Temple and Lehmann bounds for the hyperbolic screened Coulomb potential in the p wave

In the continuum in three dimensions, H = −½∇² + V(r) in atomic units, with V(r) = −0.05/sinh(0.05r). Bound the lowest level E with ℓ = 1, using N-term polynomials in r times r² e^(−0.5r) or in r² times r² e^(−0.05r²) as reduced radial functions. Errors are relative to the binding energy.

Bounds are rounded outwards (lower ones down, upper ones up), and Temple's parameter ρ is rounded down. Errors and the gap come from the printed numbers.

Temple's bound, E ≥ ⟨H⟩ − σ²/(ρ − ⟨H⟩) with σ² = ⟨H²⟩ − ⟨H⟩², follows from (H − E)(H − ρ) ≥ 0. It needs a ρ above ⟨H⟩ and no higher than the rest of this sector's spectrum. Interval arithmetic shows V ≥ −1/r. That Coulomb potential, a constant plus ½[−b/r] with b = 2, adds ½[−b²/(2n + 4)²] to that constant for n nodes. It therefore has its second level at ½[−(2/6)²] ≈ −0.05556, so take ρ = −0.056. For reference, node counting gives −0.122951110 < E < −0.122951109. The tables give the N-term Ritz upper bound, that state's variance and Temple bound, and Lehmann's lower bound. Brackets give errors from the middle of the node count's interval.

For u = r² e^(−0.5r), Hu/u = 1/r − 0.125 − 0.05/sinh(0.05r). ⟨1/r⟩ = 1/4 = 0.25 and ⟨1/sinh(0.05r)⟩ ≈ 4.958834325, so ⟨H⟩ ≈ −0.1229417163. The square is 1/r² − 0.25/r + 0.015625 + 0.0025/sinh²(0.05r) − 0.1/(r sinh(0.05r)) + 0.0125/sinh(0.05r), so ⟨H²⟩ ≈ 0.08333333333 − 0.06250000000 + 0.01562500000 + 0.08251223062 − 0.16584051976 + 0.06198542906 ≈ 0.0151154733 and σ² ≈ 8.077×10⁻⁷. Temple subtracts (8.077×10⁻⁷)/0.06694 ≈ 0.00001207.
With u normalized and ru added, the matrices of 1, H and H² are S ≈ [[1, 5], [5, 30]], H ≈ [[−0.122942, −0.612699], [−0.612699, −3.16429]] and G ≈ [[0.0151155, 0.0752879], [0.0752879, 0.409999]]. From the unrounded entries, Ritz's equation is λ² + 0.145108587λ + 0.00272442580 ≈ 0. Lehmann's bound, the best Temple bound in the span, is the root below ρ of det(G − ρH − λ(H − ρS)), here λ² − 0.0472195035λ − 0.0209230160 ≈ 0.
N | Ritz | its σ² | its Temple bound | Lehmann
1 | −0.1229417 (0.0077%) | 8.08×10⁻⁷ | −0.1229538 (0.0022%) | −0.1229538 (0.0022%)
2 | −0.12294972 (0.0011%) | 5.02×10⁻⁷ | −0.1229573 (0.0050%) | −0.1229524 (0.0010%)
3 | −0.1229511050 (3.7×10⁻⁶%) | 1.85×10⁻⁹ | −0.122951133 (0.000019%) | −0.1229511136 (3.3×10⁻⁶%)
At N = 3, the Ritz state's innermost 1% of probability carries 54% of σ², and its outermost 1% carries 14%.

For u = r² e^(−0.05r²), Hu/u = 0.25 − 0.005r² − 0.05/sinh(0.05r). ⟨r²⟩ = 25 and ⟨1/sinh(0.05r)⟩ ≈ 4.71836, so ⟨H⟩ ≈ −0.110918. The square is 0.0625 − 0.0025r² + 0.000025r⁴ + 0.0025/sinh²(0.05r) − 0.025/sinh(0.05r) + 0.0005r²/sinh(0.05r), so ⟨H²⟩ ≈ 0.0625000 − 0.0625000 + 0.0218750 + 0.0658436 − 0.1179590 + 0.0469888 ≈ 0.0167484 and σ² ≈ 0.004446. Temple subtracts 0.004446/0.05492 ≈ 0.08095.
Adding r²u gives S ≈ [[1, 25], [25, 875]], H ≈ [[−0.110918, −2.82388], [−2.82388, −68.5102]] and G ≈ [[0.0167484, 0.383128], [0.383128, 11.2426]]. From the unrounded entries, Ritz's equation is λ² + 0.0974784λ − 0.00150107 ≈ 0. Lehmann's is λ² + 0.0297256λ − 0.0286789 ≈ 0.
N | Ritz | its σ² | its Temple bound | Lehmann
1 | −0.1109 (9.8%) | 0.00445 | −0.192 (56%) | −0.192 (56%)
2 | −0.111 (9.7%) | 0.00431 | −0.190 (55%) | −0.185 (50%)
3 | −0.1192 (3.1%) | 0.00293 | −0.166 (35%) | −0.152 (24%)
4 | −0.1193 (3.0%) | 0.00294 | −0.166 (35%) | −0.151 (23%)
6 | −0.1212 (1.4%) | 0.00232 | −0.157 (28%) | −0.142 (15%)
8 | −0.12198 (0.79%) | 0.00190 | −0.151 (23%) | −0.137 (11%)
At N = 8 (2.0 s), the Ritz state's innermost 1% of probability carries 72% of σ², and its outermost 1% carries 2%.

With ρ = −0.056, the tables give at best −0.1229511136 ≤ E ≤ −0.1229511050, a gap of 7.0×10⁻⁶%.